Ising model on the checkerboard lattice, with J₁, J₂, J₂′, W and h

The infinite checkerboard lattice consists of the integer points (x, y) with x + y odd, with metric R² = x² + y². Only symmetries that also keep the grid of points with x and y both even count. Each site has a spin σ = ±1, and H = Σ J σᵢσⱼ + Σ W σᵢσⱼσₖ − Σ h σᵢ, counting each pair once, with couplings labelled by symmetry class. W acts on every image of the straight row (0,−1), (1,0), (2,1) (2 per site).

class | R² | example | pairs per site
1 | 2 | (1,0) to (0,1) | 2
2 | 4 | (−1,0) to (1,0) | 1
2′ | 4 | (0,1) to (2,1) | 1

Bound the ground-state energy per site, E₀, for (J₁, J₂, J₂′, W, h) = (5, 2, 1, 1, 14), (5, 2, 3, 2, 38), (20, 12, 8, 11, 136), (8, 5, 4, 1, 40) and (10, 8, 2, −3, 12).

With spatial averages M = ⟨σ⟩, C = ⟨σᵢσⱼ⟩ and T = ⟨σᵢσⱼσₖ⟩, the energy per site is E = 2J₁C₁ + J₂C₂ + J₂′C₂′ + 2WT − hM. An inequality that holds in every state of a small cluster can be averaged over all the cluster's symmetry images. That makes it a linear constraint on these moments in any configuration, periodic or not. Below, a, b, c, … are the values on a cluster's sites, in order, and brackets give the classes of their pairs. Each step adds a constraint that the last optimum violates, and minimizes E again. The steps were picked from a wider search, with the final certificate known.

For (5, 2, 1, 1, 14), E = −14M + 10C₁ + 2C₂ + C₂′ + 2T. Term by term, E ≥ −29 at the moments (M, C₁, C₂, C₂′, T) = (1, −1, −1, −1, −1).
On the pair a (1,0), b (0,1) [in class 1], L₁ = ⟨(1−a)(1−b)⟩ = 1 − 2M + C₁ ≥ 0. It was −2 at the last optimum; now linear programming gives E ≥ −15 at (0, −1, −1, −1, −1).
On the right triangle a (−1,0), b (1,0), c (0,1) [ac, bc in class 1; ab in 2], ⟨(a+b+c)²⟩ = 3 + 4C₁ + 2C₂ ≥ 1, as the sum is odd, so L₂ = 1 + 2C₁ + C₂ ≥ 0. It was −2; now E ≥ −12 at (1/2, 0, −1, −1, −1).
On (0,1), (2,1) [in class 2′], L₃ = ⟨(1−a)(1−b)⟩ = 1 − 2M + C₂′ ≥ 0. It was −1; now E ≥ −11 at (1/2, 0, −1, 0, −1).
On the square a (0,−1), b (−1,0), c (1,0), d (0,1) [ab, ac, bd, cd in 1; ad, bc in 2], ⟨(a+b+c+d−1)²⟩ = 5 − 8M + 8C₁ + 4C₂ ≥ 1, so L₄ = 1 − 2M + 2C₁ + C₂ ≥ 0. It was −1, but (0, −1, 1, −1, −1) still reaches −11.
On the square a (1,0), b (0,1), c (2,1), d (1,2) [ab, ac, bd, cd in 1; ad, bc in 2′], ⟨(a+b+c+d−1)²⟩ = 5 − 8M + 8C₁ + 4C₂′ ≥ 1, so L₅ = 1 − 2M + 2C₁ + C₂′ ≥ 0. It was −2; now E ≥ −9 at (1/2, 0, 0, 0, −1).
The certificate is E + 9 = 4L₁ + 2L₄ + L₅ + 2(1 + T), in which no term is negative. From above, a search of periodic cells suggests σ = −1 only where y ≡ 0 mod 3 (6-site cell). Per cell 8 of 12, 2 of 6 and 2 of 6 pairs are antiparallel, and the moments are (1/3, −1/3, 1/3, 1/3, −1), so E₀ = −9.
Relative to the ordering energy (a uniformly random configuration’s energy minus this one’s), 9, the gap went 222%, 67%, 33%, 22%, 22%, 0, and dropping one constraint reopens it to 44% (L₁), 22% (L₄) or 22% (L₅). The simpler choice of σ = −1 only where x ≡ 1 mod 2 (2-site cell) has moments (0, −1, 1, 1, 0), so the certificate's nonzero term is 1 + T = 1, and it lies 2·1 = 2 above the lower bound.

For (5, 2, 3, 2, 38), E = −38M + 10C₁ + 2C₂ + 3C₂′ + 4T. With L₁ to L₅, E ≥ −31 at (1, 1, −1, 1, −1).
On (−1,0), (1,0) [in class 2], L₆ = ⟨(1−a)(1−b)⟩ = 1 − 2M + C₂ ≥ 0. It was −2; now E ≥ −27 at (1, 1, 1, 1, −1).
On (0,−1), (1,0), (2,1), add these lines, whose means follow the arrows:
  −(a + c) → −2M
  −(ab + bc) → −2C₁
  2abc → 2T
Over 2³ states the least sum is −2, so L₇ = 1 − M − C₁ + T ≥ 0. It was −2; now E ≥ −21 at (1/2, 0, 0, 0, −1/2).
On the centred square a (0,−1), b (2,−1), c (1,0), d (0,1), e (2,1), add:
  −3(a + b + d + e) − 4c → −16M
  ac + bc + cd + ce → 4C₁
  2(ad + be) → 4C₂
  2(ab + de) → 4C₂′
  2(ace + bcd) → 4T
Over 2⁵ states the least sum is −8, so L₈ = 2 − 4M + C₁ + C₂ + C₂′ + T ≥ 0. It was −1/2; now E ≥ −103/5 at (3/5, 1/5, 1/5, 1/5, −1/5).
The certificate is E + 103/5 = (62/5)L₁ + (11/5)L₃ + (6/5)L₆ + (16/5)L₇ + (4/5)L₈. Take σ = −1 only where 2x − y ≡ 0 mod 5 (10-site √5×√5 cell). Per cell 8 of 20, 4 of 10 and 4 of 10 pairs are antiparallel, which matches the optimum, so E₀ = −103/5.
Relative to the ordering energy, 103/5, the gap went 50%, 31%, 1.9%, 0, and dropping one constraint reopens it to 60% (L₁), 21% (L₃), 12% (L₆), 31% (L₇) or 1.9% (L₈). For general couplings the multipliers are (2J₁ − 4J₂ − 4J₂′ − 2W + 2h)/5 on L₁, (3J₂′ + h − 4J₁ − 2J₂ − 6W)/5 on L₃, (3J₂ + h − 4J₁ − 2J₂′ − 6W)/5 on L₆, (4W + h − 4J₁ − 2J₂ − 2J₂′)/5 on L₇ and (4J₁ + 2J₂ + 2J₂′ + 6W − h)/5 on L₈. Varying h alone, the proof holds for 32 ≤ h ≤ 42. Below 32 the structure is beaten by σ = −1 only at (0,−1), (3,0), (0,1), (1,4), with periods (4,4), (4,−4) (16-site 2√2×2√2 cell), with moments (1/2, 0, 1/2, 0, −1/2). Above 42 it is beaten by σ = +1 everywhere, with moments (1, 1, 1, 1, 1).

For (20, 12, 8, 11, 136), E = −136M + 40C₁ + 12C₂ + 8C₂′ + 22T. With L₁ to L₈, E ≥ −75 at (1/2, 0, 0, 1/2, −1/2).
The certificate is E + 75 = 41L₁ + (5/2)L₄ + (3/2)L₆ + 14L₇ + 8L₈. Take σ = −1 only at (3,0), (−2,1), (0,1), (3,2), with periods (4,4), (4,−4) (16-site 2√2×2√2 cell). Per cell 16 of 32, 8 of 16 and 4 of 16 pairs are antiparallel, which matches the optimum, so E₀ = −75.
Relative to the ordering energy, 75, dropping one constraint reopens the gap to 55% (L₁), 2.2% (L₄), 4.0% (L₆), 31% (L₇) or 5.3% (L₈). As M = 1/2 − (1/2)L₁ + (1/4)L₄ − (1/4)L₆, any configuration within ε of E₀ has 1/2 − (1/6)ε ≤ M ≤ 1/2 + (1/10)ε.

For (8, 5, 4, 1, 40), E = −40M + 16C₁ + 5C₂ + 4C₂′ + 2T. With L₁ to L₈, E ≥ −20 at (1/2, 0, 0, 0, 0).
The certificate is E + 20 = 11L₁ + 2L₃ + (3/2)L₄ + (3/2)L₆ + 2L₈. Take σ = −1 only where 3x + y ≡ 1 mod 8 (8-site cell). Per cell 8 of 16, 4 of 8 and 4 of 8 pairs are antiparallel, which matches the optimum, so E₀ = −20.
Relative to the ordering energy, 20, dropping one constraint reopens the gap to 55% (L₁), 5.0% (L₃), 15% (L₆) or 5.0% (L₈). Dropping just L₄ costs nothing. For general couplings the multipliers are (h − 2J₂ − 2J₂′)/2 on L₁, J₂′ − 2W on L₃, (4J₁ + 2J₂ + 2J₂′ − 4W − h)/4 on L₄, (2J₂ + h − 4J₁ − 2J₂′ − 4W)/4 on L₆ and 2W on L₈. Varying h alone, the proof holds for 34 ≤ h ≤ 46. Above 46 the structure is beaten by σ = −1 only where 2x − y ≡ 0 mod 5 (10-site √5×√5 cell), with moments (3/5, 1/5, 1/5, 1/5, −1/5).

For (10, 8, 2, −3, 12), E = −12M + 20C₁ + 8C₂ + 2C₂′ − 6T. With L₁ to L₈, E ≥ −16 at (0, −1, 1, 1, 1).
On the sites of L₇, add:
  −(a + c) → −2M
  ab + bc → 2C₁
  −2abc → −2T
Over 2³ states the least sum is −2, so L₉ = 1 − M + C₁ − T ≥ 0. It was −1, but (0, 0, −1, −1, 1) still reaches −16.
On a (0,−1), b (2,−1), c (−1,0), d (1,0), e (0,1), f (2,1), g (−1,2), k (1,2), add:
  −(b + d + e + g) − 3(a + c + f + k) → −16M
  4(ac + fk) + 3(ad + ce + df + ek) + 2de + bd + eg → 24C₁
  2(ae + bf + cd + gk) → 8C₂
  2(ab + cg + dk + ef) → 8C₂′
  af + ck − (be + dg) → 0, in a further class 3, with R² = 8
  −(adf + cek) − 3(bde + deg) → −8T
Over 2⁸ states the least sum is −16, so L₁₀ = 2 − 2M + 3C₁ + C₂ + C₂′ − T ≥ 0. It was −1; now E ≥ −14 at (0, 0, −1, 0, 1).
On a (−1,−2), b (1,−2), c (−2,−1), d (0,−1), e (2,−1), f (−3,0), g (−1,0), k (1,0), l (3,0), m (−2,1), o (0,1), p (2,1), r (−1,2), s (1,2), add:
  −3(c + e + m + p) − 4(d + f + l + o) − 6(g + k) → −40M
  6(dg + dk + go + ko) + 4(cf + cg + ek + el + fm + gm + kp + lp) + 2(ad + bd + or + os) + ac + be + mr + ps → 68C₁
  6(fg + kl) + 4(do + gk) + 3(cm + ep) + 2(ab + rs) → 30C₂
  2(cd + de + mo + op) − (ag + bk + gr + ks) → 4C₂′
  co + dm + dp + eo − (af + bl + fr + ls) → 0, in class 3
  2(df + dl + fo + lo) − (am + ao + bo + bp + cr + dr + ds + es) → 0, in a further class 4, with R² = 10
  −(acf + bel + fmr + lps) − 2(adk + bdg + cgo + dgm + dkp + eko + gos + kor) → −20T
Over 2¹⁴ states the least sum is −38, so L₁₁ = 19 − 20M + 34C₁ + 15C₂ + 2C₂′ − 10T ≥ 0. It was −6; now E ≥ −128/11 at (−3/11, −7/11, 3/11, −3/11, 7/11).
On a (1,−2), b (0,−1), c (2,−1), d (−1,0), e (1,0), f (−2,1), g (0,1), k (2,1), l (−1,2), m (1,2), add:
  −(a + c + e + f + g + l) − 2(b + d + k + m) → −14M
  3km + 2(ab + be + df + dg + eg + ek + gm) + ac + bd + ce + fl + gl → 22C₁
  ck + lm → 2C₂
  2(em + gk) + ae + bc + dl + fg → 8C₂′
  cm + kl − (bl + cd) → 0, in class 4
  −(abd + bdf + bek + ceg + dgm + egl) → −6T
Over 2¹⁰ states the least sum is −12, so L₁₂ = 6 − 7M + 11C₁ + C₂ + 4C₂′ − 3T ≥ 0. It was −20/11; now E ≥ −34/3 at (1/3, 0, −1/3, −1/3, 2/3).
The certificate is E + 34/3 = (1/6)L₉ + (1/3)L₁₀ + (1/2)L₁₁ + (1/6)L₁₂. Take σ = −1 only where 5x + y ≡ 1, 5 mod 12 (12-site cell). Per cell 12 of 24, 8 of 12 and 8 of 12 pairs are antiparallel, which matches the optimum, so E₀ = −34/3.
Relative to the ordering energy, 34/3, the gap went 41%, 41%, 24%, 2.7%, 0, and dropping one constraint reopens it to 0.45% (L₉), 0.76% (L₁₀), 24% (L₁₁) or 2.7% (L₁₂). The simpler choice of σ = −1 only where x ≡ 1 mod 2 (2-site cell) has moments (0, −1, 1, 1, 0), so the certificate's nonzero terms are L₁₀ = 1 and L₁₁ = 2, and it lies (1/3)·1 + (1/2)·2 = 4/3 above the lower bound.

The searches whose results were kept took 2 s.